Bound states of a tree with five attractive vertices and two leads

The wires are AC, CE of length 1; AB of length 2; CD, CF of length 3. Half-infinite leads start at D and F. A continuous ψ has the energy ∫ψ′² + Σαψ(vertex)², with α = −1 at A, B, D, E and F; α = 0 at C. Count the levels λ = −κ² below the continuum, and bound them.

Bounds on λ and κ are rounded outwards (lower ones down, upper ones up), and for the supersolution κ coth κℓ is rounded down and κ/sinh κℓ up. Percentages and factors come from the printed bounds, and are rounded up.

For given vertex values, named after the vertices, the least energy is approached with ψ linear on the wires and nearly constant on the leads:

A²/2 − B²/2 + 8C²/3 − 2D²/3 − 2F²/3 − AB − 2AC − 2CD/3 − 2CE − 2CF/3
= −(1/2)(B + A)² + (A − C)² − (2/3)(D + C/2)² − (2/3)(F + C/2)² + 2(C − E/2)² − (1/2)E².

With four negative squares, there are exactly four negative levels.

Cutting every wire at its midpoint lowers all levels, and forcing ψ = 0 at a vertex's neighbours raises the lowest. Either way, each attractive vertex is left at the centre of a star, whose κ solves one equation.

vertex | cut star | pinned star
A | κ[tanh(κ/2) + tanh(κ)] = 1, κ ≤ 0.888 | unbound: Σ1/ℓ = 3/2 ≥ 1
B | κ[tanh(κ)] = 1, κ ≤ 1.2 | κ[coth(2κ)] = 1, κ ≥ 0.957
D, F | κ[1 + tanh(3κ/2)] = 1, κ ≤ 0.587 | κ[1 + coth(3κ)] = 1, κ ≥ 0.47
E | κ[tanh(κ/2)] = 1, κ ≤ 1.544 | unbound: Σ1/ℓ = 1 ≥ 1

So −2.39 ≤ λ₁ ≤ −0.915.

For given vertex values, the least energy plus κ²∫ψ² is a quadratic form. Its matrix Q has the diagonal α + κ×(leads) + Σκ coth κℓ and the off-diagonals −κ/sinh κℓ. At κ = 1.04, (κ coth κℓ, κ/sinh κℓ) is (1.336, 0.841) for ℓ = 1; (1.072, 0.264) for ℓ = 2; (1.044, 0.093) for ℓ = 3. Rounded down and applied to (5, 20, 2, 1, 6, 1), Q gives

A: 1.408×5 − 0.264×20 − 0.841×2 = 0.078
B: 0.072×20 − 0.264×5 = 0.12
C: 4.760×2 − 0.841×(5 + 6) − 0.093×(1 + 1) = 0.083
D: 1.084×1 − 0.093×2 = 0.898
E: 0.336×6 − 0.841×2 = 0.334
F: 1.084×1 − 0.093×2 = 0.898

Such a positive vector with no negative row (a supersolution) makes Q positive semidefinite, so λ₁ ≥ −1.0816. In general Q has one negative pivot for each level below −κ². Take the pivots from A to F.

At κ = 1.03 they are 1.39, 0.013, 2.21, 1.06, 0.0087, 0.912, and at 1.029 the negative one is E's −0.023, so −1.0609 ≤ λ₁ ≤ −1.0588.
At κ = 0.827 they are 1.11, −0.208, 3.73, 0.660, 0.0020, 0.103, and at 0.826 the negative ones are B's −0.21 and F's −0.33, so −0.6840 ≤ λ₂ ≤ −0.6822.
At κ = 0.471 they are 0.713, −0.623, 2.45, −0.023, 0.095, 0.0024, and at 0.47 the negative ones are B's −0.62, D's −0.025 and F's −0.00087, so −0.22185 ≤ λ₃ ≤ −0.22090.
At κ = 0.464 they are 0.707, −0.632, 2.43, −0.036, −0.046, 0.00080, and at 0.463 the negative ones are B's −0.63, D's −0.038, E's −0.058 and F's −0.0025, so −0.21530 ≤ λ₄ ≤ −0.21436.

Against those upper bounds, κ² of the deepest cut stars overstates the binding energies by at most a factor of 2.3, a factor of 2.2, a factor of 3.6 and 61%, and the supersolution, with κ set just above the numerical ground state's, overstates the first by at most 2.2%.

With R the inverse of the zero-energy form's matrix, changing one α by −1/Rᵥᵥ makes that form singular, and a level passes through zero.

vertex | α | Rᵥᵥ | the count becomes
A | −1 | 1 | 5 for α < −2
B | −1 | −1 | 3 for α ≥ 0
C | 0 | 0 | 4 for every α
D | −1 | −3/2 | 3 for α ≥ −1/3
E | −1 | −2 | 3 for α ≥ −1/2
F | −1 | −3/2 | 3 for α ≥ −1/3